¹³C in the p3/2–p1/2 shell model with a surface delta force, spin 1/2

¹³C is modelled as four protons and five neutrons outside an inert ⁴He core, in the finite basis of the orbits 0p3/2 and 0p1/2 at ε = 0 and 3 MeV. They interact only through the surface delta force −4πA δ(Ω₁₂), with all radial integrals set to 1 and A = 0.8 MeV for pairs of isospin 0 and 1.2 MeV for isospin 1. Bound E, the lowest of the 6 levels with spin I = 1/2.

After allowing for any numerical error, bounds are rounded outwards (lower ones down, upper ones up). Gaps come from the printed numbers, and each set of other percentages is rounded to sum to 100%, counting any unlisted rest.

Diagonal elements of the interaction V, in MeV:
p3/2–p3/2, J = 0…3: −2.40, −0.96, −0.48, −0.96
p3/2–p1/2, J = 1, 2: −1.60, −0.96 (T = 0) and 0, −0.96 (T = 1)
p1/2–p1/2, J = 0, 1: −1.20, −0.80
Between J = 0 pairs in p3/2, p1/2, V ≈ [−2.40, −1.70; −1.70, −1.20].

Average over all determinants of protons (p3/2)⁴, neutrons (p3/2)⁴ (p1/2)¹. Pair counts times means of the unrounded V, isospin 0 then 1, are 10·(−0.960) + 18·(−0.800) for p3/2–p3/2 and 2·(−1.200) + 6·(−0.600) for p3/2–p1/2. With Σε = 3, this centroid, taken without regard to spin, is −27.00.

H is the sum over 36 pairs of V + (ε₁ + ε₂)/8, whose lowest eigenvalues, with their (J, T), are at least −3.383 (0, 1), −2.168 (1, 0), −1.214 (2, 1) and −0.961 (3, 0). So E ≥ 36·(−3.383) ≥ −121.79. By Sasaki's bound one pair state holds at most (9 − 1)/2 = 4 pairs, so filling the multiplets gives E ≥ 12·(−3.383) + 12·(−2.168) + 12·(−1.214) ≥ −81.18.

Minimizing ⟨H⟩ over two-body density matrices that obey necessary conditions gives a lower bound. Coupled to good angular momentum, the matrix has 15 entries, with ⟨I²⟩ = 3/4 and ⟨T²⟩ ≥ 3/4. D, Q and G require ⟨O†O⟩ ≥ 0 for O = aa, a†a† and a†a, and T1 and T2 require ⟨O†O + OO†⟩ ≥ 0 for a†a†a† and a†a†a, in blocks labelled by the rank and isospin of O. Where a row's optimum clearly violates a block not yet imposed, one is named.
conditions | blocks, largest size | E ≥ | gap | violated eigenvalue | time
D | 6, 3 | −75.42 | 1319% | G(1, 0): −3.9 | 20 ms
DQ | 12, 3 | −28.48 | 15% | G(1, 0): −0.50 | 20 ms
DG | 14, 4 | −29.68 | 48% | Q(0, 1): −0.10 | 30 ms
DQG | 20, 4 | −28.15 | 5.8% | T2(1/2, 1/2): −0.034 | 40 ms
+T1 | 27, 5 | −28.15 | 5.8% | T2(1/2, 1/2): −0.030 | 50 ms
+T2 | 36, 17 | −28.09 | 4.2% | – | 80 ms
From above, diagonalization (21 states, 20 ms) gives −27.94. So −28.09 ≤ E ≤ −27.94 MeV, with the lower bound from the +T2 row, whose own certificate isn't printed. Gaps to that upper bound are shares of 3.60 MeV, the depth of V's lowest eigenvalue.

In the trial state, the DQG certificate's squares make up its gap of 0.21 MeV (G 77%, Q 23%). Of its 8 G blocks, these matter most. Listed, from unrounded values, are the lowest eigenvalue at the DQ optimum, the MeV lost if the block is dropped, its squares' value in the trial state, and the main transitions in its leading square.
block | eigenvalue | loss | value | transitions
(2, 0) | −0.09 | 0.17 | 0.10 | 89% p1/2→p3/2, 11% p3/2→p1/2
(1, 0) | −0.50 | 0.053 | 0.05 | 77% p1/2→p3/2, 9% p1/2→p1/2, 7% p3/2→p1/2

The orbits' occupations (uncertified), and the number of pairs in the fullest J = 0 isotriplet:
optimum | p3/2 | p1/2 | pairs
DQ | 7.00 | 2.00 | 3.44
DQG | 7.51 | 1.49 | 3.01
+T1 | 7.51 | 1.49 | 3.01
+T2 | 7.53 | 1.47 | 2.98
diagonalization | 7.67 | 1.33 | 2.96

With ⟨H⟩ ≤ −27.94 added, the last rung proves that the lowest state has, on average, 7.21 to 7.82 nucleons in p3/2 and 1.18 to 1.79 in p1/2. So p3/2 holds at least 0.18 fewer than the 8 of simple filling.